Casimir bounds for Mn₆ as a 2×3 grid

Sites 1, 6 are Mn³⁺ (s = 2); sites 2, 3, 4, 5 are Mn⁴⁺ (s = 3/2). H = Σ J Sᵢ·Sⱼ over 7 bonds (model values, cm⁻¹):
J = 40 on 1–2, 1–4, 3–6, 5–6
J = −10 on 2–3, 2–5, 4–5
Bound E₀, the lowest of its 6400 energies, by splitting H into solvable pieces.

Bounds are rounded outwards (lower ones down, upper ones up). Gaps, the slack and its shares come from the printed numbers.

If H is a sum of pieces, E₀ is at least the sum of their lowest eigenvalues. S(A) sums the spins on the sites A, so S(A)² = Σ s(s+1) + 2Σ Sᵢ·Sⱼ. Two such spins of sizes a and b, coupled to c (written a ⊗ b → c), have S(A)·S(B) = [c(c+1) − a(a+1) − b(b+1)]/2. Images are under (1 6)(2 5)(3 4).

Minimizing each bond, E₀ ≥ −4×40×(3/2)×(2 + 1) − 3×10×(3/2)×(3/2) = −787.5. That would need S₁·S(2,4) = −2×4.5 = −9, below its minimum −8.

A star is a site with some of its neighbours. A linear program shares the couplings among stars:
  40 S₁·S(2,4) ≥ −40×2×(3 + 1) = −320; likewise S₆·S(3,5)
  −10 S₂·S₃ ≥ −10×(3/2)×(3/2) = −22.5; likewise S₄·S₅
  −10 S₂·S₅ ≥ −10×(3/2)×(3/2) = −22.5
So E₀ ≥ −2×320 − 2×22.5 − 22.5 = −707.5. Bicliques such as S(1,5)·S(2,4) gain nothing.

Any state's mean energy bounds E₀ from above. A collinear state with 2, 3, 4, 5 down satisfies every bond and gives −4×120 − 3×22.5 = −547.5. In a coupled state Sᵢ acts as gᵢS(A) (projection theorem), with g = 1 at first. Joining A to B adds the energy K times the product S(A)·S(B), where K = Σ J gᵢgⱼ over the bonds between them:
  Align S(2,4) to 3: g = 1/2.
  Align S(3,5) to 3: g = 1/2.
  S(3,5) with S₆, 3 ⊗ 2 → 1: product (2 − 12 − 6)/2 = −8, K = 2×40×(1/2) = 40, energy −320; g scales by (12 − 8)/2 = 2 and −1.
  S₁ with S(2,4), 2 ⊗ 3 → 1: product (2 − 6 − 12)/2 = −8, K = 2×40×(1/2) = 40, energy −320; g scales by (6 − 8)/2 = −1 and 2.
  S(1,2,4) with S(3,5,6), 1 ⊗ 1 → 2: product (6 − 2 − 2)/2 = 1, K = −3×10 = −30, energy −30.
So E₀ ≤ −2×320 − 30 = −670, with S = 2.

method | certified E₀ | relative gap to −683.91
7 bonds | ≥ −787.50 | 15%
+ 12 stars | ≥ −707.50 | 3.4%
+ 2 bicliques | ≥ −707.50 | 3.4%
+ mixtures of S(A)², S(B)², S(A)·S(B) (<0.1 s) | ≥ −707.50 | 3.4%
SDP, ⟨O†O⟩ ≥ 0 for O linear in the spins (9 moments, <0.1 s) | ≥ −871.45 | 27%
SDP, O quadratic (75 moments, <0.1 s) | ≥ −685.08 | 0.17%
collinear | ≤ −547.50 | 20%
coupled | ≤ −670.00 | 2.0%
diagonalization (blocks ≤ 160, <0.1 s) | −683.92 to −683.91 | 0

Uncertified ⟨Sᵢ·Sⱼ⟩, averaged over images, in the ground state (coupled state in brackets): −3.90 (−4.00) on 1–2, −3.99 (−4.00) on 1–4, 1.73 (1.00) on 2–3, 1.79 (1.00) on 2–5. The last split's slack, −683.91 + 707.5 = 23.59, divides among its pieces by how far their means in that state (from unrounded correlations) exceed their minima:
piece | mean | minimum | share with images
−10 S₂·S₃ | −17.26 | −22.5 | 44%
40 S₁·S(2,4) | −315.73 | −320 | 36%
−10 S₂·S₅ | −17.9 | −22.5 | 19%
Rounding makes the shares total 99%.

Diagonalization finds S = 2 for the ground state. It puts other total spins, led by 1, above −627.28, so at least 56.63 cm⁻¹ higher.